Quantum Max Cut on a graph with 7 vertices and 14 edges

On 7 qubits, hᵢⱼ = (1 − SWAPᵢⱼ)/2 projects on a singlet. Bound the top eigenvalue λ of Σ hᵢⱼ over the 14 edges 1–2, 1–5, 2–3, 2–5, 2–7, 3–4, 3–5, 3–6, 3–7, 4–5, 4–7, 5–6, 5–7, 6–7.

Bounds are rounded outwards (lower ones down, upper ones up). Percentages come from the printed bounds, and the share of λ that the matching achieves is rounded down.

Any state's score bounds λ from below. A maximum cut, {1,3,5,7} | {2,4,6}, misses 1–5, 3–5, 3–7, 5–7, and scores 10/2 as a product state. Singlets on the matching 2–7, 3–6, 4–5 leave 1/4 on the other edges, and score 3 + 11/4 = 5.75.

From above, a star of d edges has Σh ≤ (d+1)/2, so the positive parts of 2⟨h⟩ − 1 form a fractional matching. Its dual, yᵢ + yⱼ ≥ 1 with y = 1/2 on every vertex, gives λ ≤ (14 + 3.5)/2 = 8.75.

Squares of Hermitian operators are nonnegative, and expand by h² = h and {hᵢⱼ, hᵢₖ} = (hᵢⱼ + hᵢₖ − hⱼₖ)/2. Images are under the 4 symmetries generated by (4 6) and (3 7).
  (8 − 4(h₁₂ + h₂₃ + h₂₇) − h₂₅)² = 64 − 30(h₁₂ + h₂₃ + h₂₇) − 9h₂₅ − 8(h₁₃ + h₁₇ + h₃₇) − 2(h₁₅ + h₃₅ + h₅₇), weight 3
  (10 − 4(h₂₃ + h₃₅) − 5(h₃₄ + h₃₆) − 6h₃₇)² = 100 − 24(h₂₃ + h₃₅) − 27.5(h₃₄ + h₃₆) − 30h₃₇ − 10(h₂₄ + h₂₆ + h₄₅ + h₅₆) − 8h₂₅ − 12(h₂₇ + h₅₇) − 12.5h₄₆ − 15(h₄₇ + h₆₇), weight 4, 2 images
  (2 − (h₃₄ + h₄₅ + h₄₇))² = 4 − 2(h₃₄ + h₄₅ + h₄₇) − 0.5(h₃₅ + h₃₇ + h₅₇), weight 24, 2 images
  (8 − 3h₁₅ − 2(h₃₅ + h₅₇) − 4(h₄₅ + h₅₆))² = 64 − 21h₁₅ − 15(h₃₅ + h₅₇) − 26(h₄₅ + h₅₆) − 3(h₁₃ + h₁₇) − 6(h₁₄ + h₁₆) − 4(h₃₄ + h₃₆ + h₄₇ + h₆₇) − 2h₃₇ − 8h₄₆, weight 4
  (3 − 2(h₁₂ + h₁₅ + h₂₅))² = 9 − 6(h₁₂ + h₁₅ + h₂₅), weight 24
The weighted sum is ≥ 0, with constant 3×64 + 2×4×100 + 2×24×4 + 4×64 + 24×9 = 1656. Dropping non-edges, each coefficient of −h should reach 234:
  1–2: 3×30 + 24×6 = 234
  1–5: 3×2 + 4×21 + 24×6 = 234
  2–3, 2–7: 3×30 + 4×24 + 4×12 = 234
  2–5: 3×9 + 2×4×8 + 24×6 = 235
  3–4, 3–6, 4–7, 6–7: 4×27.5 + 4×15 + 24×2 + 4×4 = 234
  3–5, 5–7: 3×2 + 4×24 + 4×12 + 2×24×0.5 + 4×15 = 234
  3–7: 3×8 + 2×4×30 + 2×24×0.5 + 4×2 = 296
  4–5, 5–6: 2×4×10 + 24×2 + 4×26 = 232, short by 2 each
Since h ≤ 1, λ ≤ (1656 + 4)/234 < 7.0941.

Diagonalization certifies 6.71683 ≤ λ ≤ 6.71684. Measured from the lower end, the stars are 30% off and these squares 5.6%. At level k of a hierarchy, a semidefinite program finds the best sum of squares of degree-k polynomials in Paulis or swaps:
  Pauli level 1 (12 moments): λ ≤ 8.6787, 29% off
  swap level 1 (53 moments): λ ≤ 6.7910, 1.1% off
  Pauli level 2 (53 moments): λ ≤ 6.7400, 0.34% off
  swap level 2 (89 moments, 0.3 s): λ ≤ 6.71684, <0.001% off

Uncertified ⟨h⟩ at swap level 1 (in brackets, the top eigenstate), for one edge of each symmetry class: 0.53 (0.38) on 1–2, 0.66 (0.69) on 1–5, 0.67 (0.69) on 2–3, 0.27 (0.34) on 2–5, 0.62 (0.61) on 3–4, 0.22 (0.22) on 3–5, 0.03 (0.00) on 3–7, 0.52 (0.52) on 4–5. The relaxation puts 7.655 on the 21 pairs within {1…7}, where a total spin ≥ 1/2 allows (7 − 1)(7 + 3)/8 = 7.5. That constraint alone gives 6.7298, closing 83% of the gap. Summed before rounding, the relaxation puts 4.006 on 3–4, 3–5, 3–6, 3–7, 4–5, 4–7, 5–6, 5–7, 6–7, whose top eigenvalue is ≈ 4.000. That constraint alone gains almost nothing.

Total spin 7/2 scores 0. For each lower total spin S, the top eigenvalue, and its bound from swap level 1 with ⟨hS²⟩ = S(S+1)⟨h⟩ imposed:
  S = 5/2, irrep [6,1], dimension 7 − 1 = 6: 3.5; bound 3.501
  S = 3/2, irrep [5,2], dimension 21 − 7 = 14: x/2 ≈ 5.618, where x² − 18x + 76 = 0; bound 5.619
  S = 1/2, irrep [4,3], dimension 35 − 21 = 14: x/2 ≈ 6.717, where x³ − 32x² + 331x − 1096 = 0; bound 6.721
Only S = 1/2 has a bound reaching λ.

By the printed squares alone, the matching achieves 5.75/7.0941 ≥ 81.0% of λ.